Free energy of the spin-½ XYZ model on the trellis lattice at T = 8

The infinite trellis lattice has sites A and B in each cell (x,y). The bonds are A–A(1,0), A–B, A–B(−1,0), A–B(0,−1), B–B(1,0) and their translates, where a bare letter means cell 0. Each site has Pauli matrices X, Y, Z, and H is the sum of −XᵢXⱼ − 2 YᵢYⱼ − 3 ZᵢZⱼ over bonds. Bound f = −T ln tr e^(−H/T) per site.

Bounds are rounded outwards (lower ones down, upper ones up). Gaps and their scale Δ come from the printed numbers, and Δ is rounded up.

Cover the lattice with copies of a tile of N sites. The product of their Gibbs states gives Nf ≤ −T ln tr e^(−H_tile/T) + ⟨cut bonds⟩ (Gibbs–Bogoliubov). For a lower bound, put bonds related by H's symmetries in one class, and divide each coupling in the tile by the share of its class that the tiles keep. H is then the mean of that tiling's symmetric images, and as f is concave in H, Nf is at least the scaled tile's free energy.

The tile 1 = A, 2 = B has these levels.
even number of ↓: on ↑↑, ↓↓, [−3, 1; 1, −3] gives −4, −2
odd number of ↓: on ↑↓, ↓↑, [3, −3; −3, 3] gives 0, 6
The trace is e^(1/2) + e^(1/4) + 1 + e^(−3/4) ≈ 4.4051, and the cut bonds average zero, so f ≤ −5.9310. It lacks a class of bond, and so gives no lower bound.

The tile 1 = B(−1,0), 2 = A, 3 = B, 4 = A(1,0), repeated by (2,0) and (0,1), has these levels.
even number of ↓: the characteristic polynomial has the factor E³ + 6E² − 216E − 960, and the levels are −15.818, −3 − √145, −4.299, 0, 6 (×2), −3 + √145, 14.117
odd number of ↓: −2 − 2√17, −1 − √17, −4, −2, −1 + √17, 6 (×2), −2 + 2√17
With them unrounded, the trace is e^(1.98) + e^(1.88) + e^(1.28) + e^(0.64) + e^(0.54) + … ≈ 28.4374, so f ≤ −6.6954.

These are the bounds from the most compact tiles found, with times that leave out that search.
N | bonds kept | f ≥ | f ≤ | time
2 | 1 of 5 | – | −5.9310 | <0.01 s
4 | 5 of 10 | – | −6.6954 | <0.01 s
6 | 9 of 15 | – | −6.9559 | 0.01 s
8 | 13 of 20 | – | −7.0874 | 0.03 s
10 | 17 of 25 | −8.7981 | −7.0992 | 0.6 s

Now order the sites by y, then x, then letter. Give each a shield, a few earlier sites, and let h be its bonds to earlier sites. By strong subadditivity, f is at least the mean over sites of ⟨h⟩ − T[S(site and shield) − S(shield)]. Each term alone is at least −T ln λmax(R), where R is e^(−h/T) traced over the site.
A has the earlier neighbours B(−1,0), A(−1,0), B(0,−1), and R has eigenvalues 2.203 (×4), 2.595 (×2), 3.614 (×2). Its shield then grows by B(1,−1), B(2,−1).
B has the earlier neighbours A, B(−1,0), and R has eigenvalues 2.000, 2.270, 2.605, 2.806. Its shield then grows by B(1,−1), B(2,−1), B(3,−1).
So −4 ln(3.614 × 2.806) gives f ≥ −9.27. The Markov entropy decomposition instead minimizes that mean over density matrices that agree wherever their images under H's symmetries overlap, with shields grown to k sites. Its gap to the best tiling's f ≤ −7.0992 is given relative to Δ = 2.63, the most that the best lower bound lets f lie below −T ln 2.
k | unknown averages | f ≥ | gap/Δ | time
2 | 36 | −8.5393 | 55% | 0.1 s
3 | 60 | −8.4034 | 50% | 0.1 s
4 | 207 | −8.2363 | 43% | 0.6 s
5 | 891 | −8.1656 | 41% | 8 s

These are some uncertified averages in the density matrices that attain those bounds.
average | k = 2 | k = 3 | k = 5
⟨XX⟩ on A, A(1,0) | −0.001 | −0.004 | −0.004
⟨YY⟩ on A, A(1,0) | 0.189 | 0.162 | 0.143
⟨ZZ⟩ on A, A(1,0) | 0.604 | 0.643 | 0.667
⟨XX⟩ on A, B | −0.010 | −0.006 | −0.006
⟨YY⟩ on A, B | 0.181 | 0.161 | 0.157
⟨ZZ⟩ on A, B | 0.671 | 0.665 | 0.678
⟨XX⟩ on A, B(0,−1) | −0.009 | −0.006 | 0.001
⟨YY⟩ on A, B(0,−1) | 0.167 | 0.145 | 0.130
⟨ZZ⟩ on A, B(0,−1) | 0.681 | 0.657 | 0.611

For comparison, the high-temperature series −T ln 2 − (35/2)T⁻¹ − 21T⁻² + (291/4)T⁻³ is no bound. It is set beside the bounds on f here.
T | k = 4 ≥ | tiles ≤ | series
32 | −22.752 | −22.562 | −22.746
16 | −12.299 | −11.865 | −12.248
8 | −8.237 | −7.099 | −7.919
4 | −7.606 | −5.587 | −7.323
2 | −7.606 | −5.323 | −6.293